The best order of 8 unequal screened charges in a linear harmonic trap

8 classical particles move on the x axis: 2 of kind A (charge q = 1, trap energy 0.5x²), 3 of kind B (charge q = 2, trap energy 0.5x²), 2 of kind C (charge q = 2, trap energy x²) and 1 of kind D (charge q = 3, trap energy 2x²). A pair at distance r adds qq′ exp(−r)/r. Find the order in the ground state, and enclose its energy E₀.

Bounds, including the cost of other orders, are rounded outwards (lower ones down, upper ones up), and the closest rival's energy down and its slack up. Percentages come from the printed bounds.

Clusters first. Write each trap energy as kx²/2. The k total 13, so Lagrange's identity bounds the trap energy below by Σ_pairs kk′r²/26, and each pair can be minimized alone.
pair | number | energy | best r | minimum
AA | 1 | (1/26)r² + exp(−r)/r | 1.814 | 0.2164
AB | 6 | (1/26)r² + 2 exp(−r)/r | 2.13 | 0.2861
AC | 4 | (1/13)r² + 2 exp(−r)/r | 1.814 | 0.4328
AD | 2 | (2/13)r² + 3 exp(−r)/r | 1.691 | 0.7669
BB | 3 | (1/26)r² + 4 exp(−r)/r | 2.477 | 0.3716
BC | 6 | (1/13)r² + 4 exp(−r)/r | 2.13 | 0.5722
BD | 3 | (2/13)r² + 6 exp(−r)/r | 1.995 | 1.0214
CC | 1 | (2/13)r² + 4 exp(−r)/r | 1.814 | 0.8657
CD | 2 | (4/13)r² + 6 exp(−r)/r | 1.691 | 1.5339
So E₀ ≥ 16.74. The sum of a triple's three such pair energies has the minimum (certified as below) AAB 0.976 (×3), ACA 1.301 (×2), ADA 1.945 (×1), BAB 1.136 (×6), ACB 1.526 (×12), ADB 2.281 (×6), ACC 2.125 (×2), ADC 3.095 (×4), BBB 1.482 (×1), BCB 1.760 (×6), BDB 2.626 (×3), BCC 2.430 (×3), BDC 3.509 (×6), CDC 4.604 (×1). Each pair lies in 6 triples, and dividing the total by 6 gives E₀ ≥ 19.29. The 70 clusters of 4, divided by 15, give 22.19. The 56 clusters of 5, divided by 20, give 24.43.

In a fixed order each pair energy is convex in x′ − x, so it lies above its tangent at trial positions, a constant force qq′ e⁻ʳ(1 + r)/r². The particles then decouple. With G the net force on one from the others, minimizing kx²/2 − Gx gives E ≥ E_trial − Σ (kx − G)²/(2k) for that whole order. Take BACDCABB at −2.815, −1.891, −1.149, −0.222, 0.669, 1.337, 2.08, 3.137. For each later particle, a row gives the distance, the pair energy and the force on that particle.
B₁ | 0.924, 0.859152, 1.789 | 1.666, 0.453785, 0.7262 | 2.593, 0.173071, 0.2398 | 3.484, 0.035229, 0.0453 | 4.152, 0.007578, 0.0094 | 4.895, 0.006116, 0.0074 | 5.952, 0.001748, 0.002
A₂ | 0.742, 1.283452, 3.0132 | 1.669, 0.33871, 0.5417 | 2.56, 0.060394, 0.084 | 3.228, 0.012279, 0.0161 | 3.971, 0.009496, 0.0119 | 5.028, 0.002606, 0.0031
C₃ | 0.927, 2.561418, 5.3245 | 1.818, 0.357206, 0.5537 | 2.486, 0.066969, 0.0939 | 3.229, 0.049052, 0.0642 | 4.286, 0.012842, 0.0158
D₄ | 0.891, 2.762595, 5.8631 | 1.559, 0.404772, 0.6644 | 2.302, 0.260795, 0.3741 | 3.359, 0.062108, 0.0806
C₅ | 0.668, 1.535129, 3.8332 | 1.411, 0.691422, 1.1814 | 2.468, 0.137365, 0.193
A₆ | 0.743, 1.280443, 3.0038 | 1.8, 0.183665, 0.2857
B₇ | 1.057, 1.31503, 2.5591
particle | G | kx | slack
B₁ | −2.8191 | −2.815 | 8.4×10⁻⁶
A₂ | −1.881 | −1.891 | 5.0×10⁻⁵
C₃ | −2.3127 | −2.298 | 5.4×10⁻⁵
D₄ | −0.8762 | −0.888 | 1.7×10⁻⁵
C₅ | 1.3385 | 1.338 | 6.3×10⁻⁸
A₆ | 1.3275 | 1.337 | 4.5×10⁻⁵
B₇ | 2.0837 | 2.08 | 6.8×10⁻⁶
B₈ | 3.1393 | 3.137 | 2.6×10⁻⁶
The rows' pair energies sum to 1.536679 + 1.706937 + 3.047487 + 3.49027 + 2.363916 + 1.464108 + 1.31503, and the trap adds 15.593752. The minimum for BACDCABB is therefore in [30.51799, 30.51818].

trial for BACDCABB | lower | upper | gap/E₀
equal spacing 0.9 from −3.05, matched to the equilibrium | 20 | 32 | 39%
equilibrium rounded to 0.1 | 27.8 | 30.7 | 9.5%
equilibrium rounded to 0.01 | 30.5118 | 30.5185 | 0.022%
equilibrium rounded to 0.001 | 30.51799 | 30.51818 | 0.00062%
Measured from the final upper bound, the cluster bounds leave 45%, 37%, 27% and 20%.

The closest rival, BAACDCBB, taken at −2.889, −1.985, −1.414, −0.749, 0.145, 1.069, 1.999, 3.07, has the unbalanced forces −0.001, −0.002, −0.006, 0.018, −0.022, 0.015, −0.001, −0.002, so it can't go below its energy less its slack, 30.52031 − 0.00023 = 30.52008. Certifying all 840 orders (up to reflection) at their equilibria, in interval arithmetic, took 1.6 s. The table has the lowest 14 and the highest two.
rank | order | spacings | E, at least
1 | BACDCABB | 0.92, 0.74, 0.93, 0.89, 0.67, 0.74, 1.06 | 30.518170
2 | BAACDCBB | 0.90, 0.57, 0.67, 0.89, 0.92, 0.93, 1.07 | 30.52030
3 | BACADCBB | 0.92, 0.73, 0.65, 0.73, 0.92, 0.93, 1.07 | 30.6044
4 | BACCDABB | 0.92, 0.73, 0.80, 0.88, 0.79, 0.76, 1.07 | 30.620
5 | BACDACBB | 0.92, 0.74, 0.92, 0.73, 0.65, 0.91, 1.06 | 30.626
6 | BAADCCBB | 0.91, 0.58, 0.79, 0.88, 0.80, 0.92, 1.06 | 30.688
7 | BBACDACB | 1.06, 0.74, 0.67, 0.89, 0.76, 0.69, 1.12 | 30.721
8 | BBAADCCB | 1.06, 0.73, 0.52, 0.74, 0.90, 0.85, 1.13 | 30.743
9 | BBCADACB | 1.06, 0.91, 0.64, 0.73, 0.75, 0.69, 1.12 | 30.831
10 | BBADCACB | 1.07, 0.76, 0.79, 0.88, 0.64, 0.68, 1.11 | 30.856
11 | BBCDAACB | 1.07, 0.93, 0.92, 0.72, 0.50, 0.67, 1.11 | 30.870
12 | BBADACCB | 1.07, 0.76, 0.79, 0.72, 0.63, 0.84, 1.12 | 30.915
13 | BBAACDCB | 1.05, 0.73, 0.51, 0.62, 0.87, 0.99, 1.14 | 31.039
14 | BAACCDBB | 0.90, 0.57, 0.66, 0.77, 0.88, 1.07, 1.08 | 31.047
839 | CCBBBAAD | 0.87, 0.73, 0.71, 0.70, 0.56, 0.45, 0.70 | 42.36
840 | CCABBBAD | 0.87, 0.60, 0.57, 0.70, 0.70, 0.58, 0.71 | 42.46
The first equilibrium's energy is at most 30.518171. So 30.518170 ≤ E₀ ≤ 30.518171, and the ground state is BACDCABB. Any inequivalent order costs at least 0.0021 more, about 0.0069% of E₀.